Orientation of trifluoro(methyl)germane in 80 kV/cm and 40 GW/cm²

Treat trifluoro(methyl)germane (SMILES [CH3][Ge]([F])([F])[F]) as a rigid symmetric top with B = 3.167 GHz. A static field of 80 kV/cm acts on its dipole of 3.86 D, and a nonresonant laser of 40 GW/cm², polarized along that field, acts on its polarizability anisotropy of 1.1 Å³ (B3LYP/def2-SVPD). The coupling is 0.5034 GHz per D·kV/cm and 0.3163 GHz per Å³·GW/cm². In units of B, rounded, with constants dropped and nuclear spin ignored,

H = J² − 49.1 cos θ − 4.39 cos²θ,

where θ is the angle between axis and field. The angular momentum J has projection M = 1 on the field and K = 1 on the axis. Bound the lowest energy E in this sector, and its ⟨cos θ⟩. All claims are about this model, not about experiment.

Bounds, including derived ones and the tabulated min U and max U, are rounded outwards (lower ones down, upper ones up). Slacks come from the printed numbers.

Put c = cos θ and write the state's θ dependence as (1 + c)f(c). Then H takes f to −(1 − c²)f″ + (−2 + 4c)f′ + (2 − 49.1c − 4.39c²)f. Dropping the derivatives gives E ≥ −51.49, from c = 1. The field-free state f = 1 has ⟨c⟩ = 0.5 and ⟨c²⟩ = 0.4, so E ≤ −24.30.

For f = exp(∫W dc) the local energy is

U = 2 − 49.1c − 4.39c² + (−2 + 4c)W − (1 − c²)(W′ + W²),

and Barta's inequalities put E between its least and greatest values on [−1, 1]. The least is concave in W, so finding a good polynomial W is a convex problem.

W = 4.6 gives U = −28.36 − 30.7c + 16.77c², with minimum −42.410 at c = 0.92.

W = 5.4258 − 0.816c gives U ≈ −37.47491 − 16.90989c + 20.30345c² − 8.85491c³ + 0.66586c⁴, with minima −42.2703 at c = 0.82 and −42.2704 at c = 1.

W = 5.72554 − 1.43618c + 0.32545c² gives U ≈ −40.7967083 − 7.5305679c + 14.7706413c² − 13.5583025c³ + 5.6834493c⁴ − 0.9348096c⁵ + 0.1059177c⁶, with minima −42.261046 at c = 0.7 and −42.261068 at c = 0.95.

In the table, Ritz's upper bound uses a polynomial f of one degree more than W. Degree 25 gives E ≤ −42.26030423, which is 18.0 below the field-free state's energy. Slack is the distance from min U up to that bound, relative to 18.0. The moments are those of the dual optimum, an uncertified distribution on the lowest points of U.

degree of W | min U | slack | max U | Ritz | ⟨c⟩ | ⟨c²⟩ | time
0 | −42.42 | 0.89% | 20 | −36.6 | 0.907 | 0.823 | 30 ms
1 | −42.271 | 0.059% | 10 | −40.6 | 0.906 | 0.829 | 50 ms
2 | −42.26107 | 0.0043% | 2 | −41.88 | 0.906 | 0.830 | 90 ms
3 | −42.260395 | 0.00050% | −3 | −42.196 | 0.906 | 0.830 | 100 ms
5 | −42.2603062 | 1.1×10⁻⁵% | −12 | −42.25966 | 0.906 | 0.830 | 200 ms

The state of degree 25 has ⟨c⟩ = 0.906 and ⟨c²⟩ = 0.830. Altogether −42.2603062 ≤ E ≤ −42.26030423, or about −133.8 GHz for trifluoro(methyl)germane. Barta's lower bound is closer than Ritz's upper one in every row. The constant W = 49.1/4 would make U flat, and the bound exact, if the cos²θ coupling were W² ≈ 151 in place of 4.39.

E is concave in the coupling x = 49.1 of cos θ, with slope −⟨cos θ⟩. Lower bounds on either side (each from its own W), with the Ritz bound at x (rounded up), therefore enclose the slope. W of degree 0 gives E ≥ −33.39 at x = 39.1 and E ≥ −51.52 at 59.1, so (−33.39 + 42.26)/10 ≤ ⟨cos θ⟩ ≤ (−42.26 + 51.52)/10, or 0.887 ≤ ⟨cos θ⟩ ≤ 0.926. W of degree 1 gives E ≥ −39.556 at x = 46.1 and E ≥ −44.993 at 52.1, so (−39.556 + 42.26)/3 ≤ ⟨cos θ⟩ ≤ (−42.26 + 44.993)/3, or 0.9013 ≤ ⟨cos θ⟩ ≤ 0.9110. W of degree 5 gives E ≥ −42.169691 at x = 49 and E ≥ −42.350931 at 49.2, so (−42.169691 + 42.260304)/0.1 ≤ ⟨cos θ⟩ ≤ (−42.260304 + 42.350931)/0.1, or 0.90613 ≤ ⟨cos θ⟩ ≤ 0.90627. The mean dipole of trifluoro(methyl)germane along the field is between 3.49766 and 3.49821 D.

Gaps and ratios use the printed bounds unless stated. Intermediate decimals and uncertified values are each rounded from full precision. The final lower bound is the table's at degree 5.